Ground-state phase diagram of the hard-core lattice gas on the triangular bilayer

The infinite triangular bilayer consists of the integer points (x, y, z) with z = 0 or 1, with metric R² = x² + xy + y² + z². Each site has an occupation n = 0 or 1, and H = Σ V nᵢnⱼ − Σ μ nᵢ, counting each pair once, with couplings labelled by symmetry class. No two particles may form a pair of class 1, 1′, 2 or 3.

class | R² | example | pairs per site
1 | 1 | (0,0,0) to (1,0,0), Δz = 0 | 3
1′ | 1 | (0,0,0) to (0,0,1), Δz = ±1 | 1/2
2 | 2 | (0,0,0) to (1,0,1) | 3
3 | 3 | (0,0,0) to (1,1,0) | 3
4′ | 4 | (0,0,0) to (1,1,1), Δz = ±1 | 3
5 | 5 | (0,0,0) to (2,0,1) | 3

Bound the ground-state energy per site, E₀, for all real V₄′, V₅ and μ.

With spatial averages θ = ⟨n⟩ and P = ⟨nᵢnⱼ⟩, the energy per site is E = −μθ + 3V₄′P₄′ + 3V₅P₅. An inequality that holds in every state of a small cluster can be averaged over all the cluster's symmetry images. That makes it a linear constraint on these moments in any configuration, periodic or not. Below, a, b, c, … are the values on a cluster's sites, in order, and brackets give the classes of their pairs.

On the tetrahedron a (1,−1,0), b (0,0,0), c (0,1,0), d (2,0,1) [ab, ac, bc excluded; ad, cd in class 4′; bd in 5], the integer N = a+b+c−d has ⟨N⟩ = 2θ and ⟨N²⟩ = 4θ − 4P₄′ − 2P₅, so N(N−1) ≥ 0 gives L₁ = θ − 2P₄′ − P₅ ≥ 0.
On the 10-site cluster a (0,0,0), b (1,0,0), c (2,0,0), d (0,1,0), e (2,1,0), f (0,2,0), g (1,2,0), k (2,0,1), l (1,1,1), m (0,2,1), add these lines, whose means follow the arrows:
  2a + k + m → 4θ
  −(bm + dk + em + gk) − 2al → −6P₄′
  −(cm + fk) − 2(ak + am) → −6P₅
Over 34 allowed states the least sum is 0, so L₂ = 2θ − 3P₄′ − 3P₅ ≥ 0.
On a (1,−1,0), b (0,0,0), c (1,0,0), d (2,0,0), e (0,1,0), f (1,1,0), g (0,0,1), k (1,0,1), l (2,0,1), m (0,1,1), o (1,1,1), add:
  a − (b + c + d + e + f + g + k + m + o) → −8θ
  bo + dm + fg − am − 2al → 0, in class 4′
  dg − ao → 0, in class 5
  bd − af → 0, in a further class 4, with R² = 4
Over 24 allowed states the least sum is −1, so L₃ = 1 − 8θ ≥ 0.
On a (0,0,0), b (1,0,0), c (2,0,0), d (0,1,0), e (1,1,0), f (2,1,0), g (0,2,0), k (1,2,0), l (0,0,1), m (1,0,1), o (2,0,1), p (0,1,1), r (1,1,1), s (2,1,1), t (0,2,1), u (1,2,1), add:
  −(c + g + o + t) − 2(a + e + l + r) → −12θ
  2(ar + el) − (bt + cp + cu + do + ft + gm + gs + ko) − 2(bs + du + fm + kp) → −12P₄′
  2(ao + at + cl + gl) − 2(bu + ds + fp + km) → 0, in class 5
  2(ac + ag + lo + lt) − 2(bk + df + mu + ps) → 0, in class 4
Over 75 allowed states the least sum is −2, so L₄ = 1 − 6θ − 6P₄′ ≥ 0.

These, with the obvious P₄′ ≥ 0 and P₅ ≥ 0, enclose a polytope with 6 vertices. As E is linear, its least value at a vertex bounds E₀ from below.

vertex | k with Lₖ = 0 | θ | P₄′ | P₅ | E
I | 1, 2 | 0 | 0 | 0 | 0
II | 3 | 1/8 | 0 | 0 | −μ/8
III | 1, 2, 3, 4 | 1/8 | 1/24 | 1/24 | (V₄′ + V₅ − μ)/8
IV | 3, 4 | 1/8 | 1/24 | 0 | (V₄′ − μ)/8
V | 2, 3 | 1/8 | 0 | 1/12 | (2V₅ − μ)/8
VI | 1, 4 | 1/9 | 1/18 | 0 | (3V₄′ − 2μ)/18

Periodic structures realize these:
I: the empty lattice.
II: particles only at (0,0,0), with periods (2,0,0), (0,2,0) (8-site cell).
III: particles only where 2x − y + 4z ≡ 0 mod 8 (16-site cell).
IV: particles only at (0,0,0), (1,2,1), with periods (2,0,0), (−2,4,0) (16-site cell).
V: particles only at (0,0,0), (0,2,1), with periods (2,0,0), (−2,4,0) (16-site cell).
VI: particles only at (0,0,0), (2,2,1), with periods (3,0,0), (0,3,0) (18-site cell).

As all 6 are realized, the bound is always exact. A realized vertex is a ground state wherever no adjacent vertex (in brackets) is lower:
I: μ ≤ 0 (II), V₄′ + V₅ ≥ μ (III), 2V₅ ≥ μ (V), 3V₄′ ≥ 2μ (VI).
II: μ ≥ 0 (I), V₄′ ≥ 0 (IV), V₅ ≥ 0 (V).
III: μ ≥ V₄′ + V₅ (I), V₅ ≤ 0 (IV), V₅ ≥ V₄′ (V), 3V₄′ + μ ≥ 9V₅ (VI).
IV: V₄′ ≤ 0 (II), V₅ ≥ 0 (III), 3V₄′ + μ ≥ 0 (VI).
V: μ ≥ 2V₅ (I), V₅ ≤ 0 (II), V₄′ ≥ V₅ (III).
VI: 2μ ≥ 3V₄′ (I), 9V₅ ≥ 3V₄′ + μ (III), 3V₄′ + μ ≤ 0 (IV).

The last table starts from the box in which each moment has its own range, and admits the Lₖ by cluster size. It counts the region's vertices and those that a structure realizes. The searches whose results were kept took 0.3 s, with candidate clusters and inequalities already listed.

inequalities | vertices | realized | relative volume
none | 8 | 1 | 8030
up to 4 sites | 4 | 1 | 669
up to 10 sites | 5 | 1 | 520
up to 11 sites | 5 | 4 | 1.02
up to 16 sites | 6 | 6 | 1.00